Ground-state bootstrap of two coupled Kerr oscillators with one-photon driving

Bosonic modes a and b have, with no cut-off on the number of quanta,
  H = a†²a² + (a† + a) + b†²b² + b†b + 2(b† + b) + 2(a†b + b†a).
Bound its lowest eigenvalue E₀ on both sides.

Bounds, including derived ones, are rounded outwards (lower ones down, upper ones up). Widths and growth factors come from the printed numbers, and keep two significant digits.

Means are taken in a ground state, averaged over complex conjugation, so they are real. The equations of motion are
  [a, H] = 2a†a² + 2b + 1
  [b, H] = 2b†b² + 2a + b + 2
Stationarity, ⟨[O, H]⟩ = 0, gives
  O = a: 2⟨a†a²⟩ + 2⟨b⟩ + 1 = 0
  O = b: 2⟨b†b²⟩ + 2⟨a⟩ + ⟨b⟩ + 2 = 0
  O = a²: 4⟨a†a³⟩ + 2⟨a²⟩ + 4⟨ab⟩ + 2⟨a⟩ = 0
  O = a†b: −2⟨a†b†a²⟩ + 2⟨b†²ab⟩ + 2⟨a†a⟩ + ⟨b†a⟩ − 2⟨b†b⟩ + 2⟨a⟩ − ⟨b⟩ = 0
  O = ab: 2⟨a†a²b⟩ + 2⟨b†ab²⟩ + 2⟨a²⟩ + ⟨ab⟩ + 2⟨b²⟩ + 2⟨a⟩ + ⟨b⟩ = 0
No operator lowers the ground energy, so ⟨O†[H, O]⟩ ≥ 0:
  O = a: −2⟨a†²a²⟩ − 2⟨b†a⟩ − ⟨a⟩ ≥ 0
  O = a†: 2⟨a†²a²⟩ + 4⟨a†a⟩ + 2⟨b†a⟩ + ⟨a⟩ ≥ 0
  O = b: −2⟨b†²b²⟩ − 2⟨b†a⟩ − ⟨b†b⟩ − 2⟨b⟩ ≥ 0
  O = b†: 2⟨b†²b²⟩ + 2⟨b†a⟩ + 5⟨b†b⟩ + 2⟨b⟩ + 1 ≥ 0
  O = a†a: −2⟨b†a⟩ − ⟨a⟩ ≥ 0
  O = a†b: 2⟨a†²b†a²b⟩ − 2⟨a†b†²ab²⟩ − 2⟨a†b†a²⟩ + 3⟨a†b†ab⟩ + 2⟨b†²ab⟩ − 2⟨b†²b²⟩ − 2⟨a†ab⟩ + ⟨b†ab⟩ − 2⟨b†a⟩ − ⟨b†b⟩ − 2⟨b⟩ ≥ 0

By themselves, squares O†O with O above degree 2 add nothing, since their leading terms can't cancel. They count in the rows that impose both ⟨O†O⟩ ≥ 0 and ⟨O†[H, O]⟩ ≥ 0. The table has the least and greatest ⟨H⟩ that the constraints allow, for all O up to a degree, from exactly checked semidefinite duals. The width between them is relative to 0.824, the best upper bound's gain over the best coherent state, whose energy is about −3.245.

constraints | free moments | lower | upper | width | seconds
squares only | 37 | −4.089 | none | — | 0.04
both, degree 2 | 51 | −4.086 | −3.092 | 1.2 | 0.1
both, degree 3 | 120 | −4.068630 | −4.06786 | 9.3×10⁻⁴ | 1
both, degree 4 | 228 | −4.068604655 | −4.068604654 | 1.2×10⁻⁹ | 26

A trial state with 30 oscillator states a mode gives E₀ ≤ −4.068604654. With constraints left out at degree 3, each bound's distance from the opposite end of the best interval, [−4.068604655, −4.068604654], grows by the factor in brackets:

restriction | lower | upper
O above degree 2 only annihilates | −4.0758 (×280) | −3.776 (×390)
O above degree 2 has at most one creation operator | −4.0706 (×79) | −3.955 (×150)
no O above degree 2 mixes modes | −4.0723 (×150) | −3.870 (×270)
⟨O†[H, O]⟩ ≥ 0 only to degree 2, stationarity kept | −4.06924 (×25) | −4.014 (×73)
⟨O†O⟩ only to degree 2 | −4.0736 (×200) | −4.042 (×36)

With ⟨H⟩ at most the trial state's energy, the constraints bound other means, beside uncertified values.

mean of | certified at degree 3 | an optimum with squares only
a†a | [1.07721, 1.07740] | 1.10
b†b | [1.38035, 1.38054] | 1.38
a†²a² | [0.46106, 0.46138] | 0.47
a† + a | [1.55135, 1.55171] | 1.51
a†² + a² | [0.43219, 0.43239] | 0.38
a†b + b†a | [−2.24638, −2.24599] | −2.26
a†b† + ab | [−1.12872, −1.12841] | −1.05
a†b†ab | [1.20378, 1.20420] | 1.23

The best coherent state, rounded to a = 0.8 and b = −1.1, gives E₀ ≤ −3.236. The ratio ⟨a†²a²⟩/⟨a†a⟩² is in [0.3971, 0.3977], so the number distribution is narrower than Poisson's. The covariance of a†a and b†b is negative, in [−0.28362, −0.28272].